4 to 12 fermions held together by a Gaussian well in one dimension

N identical fermions move in the one-dimensional continuum at zero total momentum, with H = Σpᵢ²/2m + Σv(rᵢⱼ) over all pairs and v(r) = −4 exp(−r²). Units are ħ = m = 1. They have two spin states. Bound the bottom E of the spectrum when these hold 2 + 2, 4 + 4 or 6 + 6 particles.

Bounds are rounded outwards (lower ones down, upper ones up), with each boson energy in the summary rounded up. Gaps come from the printed numbers.

Pairs. At zero total momentum H is the sum over pairs of ap² + v with a = 2/N (Hall–Post), so an even pair is above that operator's lowest even level, and an odd pair above its lowest odd one (0 if there is none). Even pairs outnumber odd ones by at most Σ(column − row) over the Young diagram whose columns are the spin populations.
Stars. H is also half the sum, over each choice of a central particle, of the others moving independently around it in ap² + v with a = 1/(N − 1) (Lévy-Leblond). They must fill its levels by Pauli's rule. Let Fₙ be the sum of the lowest n, and F′ₙ the same for particles that must vanish at the centre, which see each odd level twice. A spin state with n particles then contributes [(N − n)Fₙ + nF′ₙ₋₁]/2.
Upper bounds come from determinants of oscillator orbitals, the lowest being exp(−r²/2s). With Q quanta, their internal kinetic energy is (Q + (1/2)(N − 1))/2s, and their potential energy is a sum of Talmi integrals Iₖ, the means of v in the densities r²ᵏ exp(−r²/2s). As v is concave in r², any tangent α + λr² lies above it, and that solvable problem bounds E from the same side (envelope theory).

N = 2 + 2. At a = 1/2 the even and odd levels are at least −2.775 and −0.784. The diagram gives 0, so at least 3 of the 6 pairs are odd, and E ≥ 3 × (−2.775) + 3 × (−0.784) ≥ −10.68. At a = 1/3 the lowest states are at or above −2.972, −1.208 and −0.138, so E ≥ 2 F₂ + 2 F′₁ = 2 × (−4.180) + 2 × (−1.208) ≥ −10.78. The determinant has Q = 2 and ⟨H⟩ = 1.75/s + (11/4)I₀ + (5/2)I₁ + (3/4)I₂. At s = 0.329, I₀, I₁, … ≈ −3.106, −1.874, −1.130, so ⟨H⟩ ≈ 5.32 − 14.07 and E ≤ −8.75. The tangent at r = 0.735 has α ≈ −3.589 and λ ≈ 2.330, so E ≤ 6α + 3.5√(8λ) ≤ −6.42.

N = 4 + 4. At a = 1/4 the even and odd levels are at least −3.095 and −1.498. The diagram gives −8, so at least 18 of the 28 pairs are odd, and E ≥ 10 × (−3.095) + 18 × (−1.498) ≥ −57.92. At a = 1/7 the lowest states are at or above −3.298, −2.013, −0.981, −0.260 and −0.001 (just under the continuum), so E ≥ 4 F₄ + 4 F′₃ = 4 × (−6.552) + 4 × (−4.286) ≥ −43.36. The determinant has Q = 12 and ⟨H⟩ = 7.75/s + ⟨V⟩. At s = 0.333, ⟨H⟩ ≈ 23.273 − 50.787 and E ≤ −27.51. The tangent at r = 0.919 has α ≈ −3.171 and λ ≈ 1.719, so E ≤ 28α + 15.5√(16λ) ≤ −7.49.

N = 6 + 6. At a = 1/6 the even and odd levels are at least −3.247 and −1.879. The diagram gives −24, so at least 45 of the 66 pairs are odd, and E ≥ 21 × (−3.247) + 45 × (−1.879) ≥ −152.8. At a = 1/11 the lowest states are at or above −3.432, −2.368, −1.459, −0.726, −0.205 and −0.001 (just under the continuum), so E ≥ 6 F₆ + 6 F′₅ = 6 × (−8.191) + 6 × (−6.189) ≥ −86.3. The determinant has Q = 30 and ⟨H⟩ = 17.75/s + ⟨V⟩. At s = 0.37, ⟨H⟩ ≈ 48.0 − 97.3 and E ≤ −49.3.

Summary. The first bound puts every pair in the even level. The gap is between the best lower bound and the upper one, relative to the size of the lower bound.
N | no Pauli rule | parity | stars | upper bound | gap
2 + 2 | −16.65 | −10.68 | −10.78 | −8.75 | 18% (parity)
4 + 4 | −86.66 | −57.92 | −43.36 | −27.51 | 37% (stars)
6 + 6 | −214.4 | −152.8 | −86.3 | −49.3 | 43% (stars)
Subtracting the energy of a Gaussian state of as many bosons proves that antisymmetry costs at least −10.68 + 16.60 = 5.92 for N = 4, −43.36 + 86.56 = 43.20 for N = 8 and −86.3 + 214.1 = 127.8 for N = 12.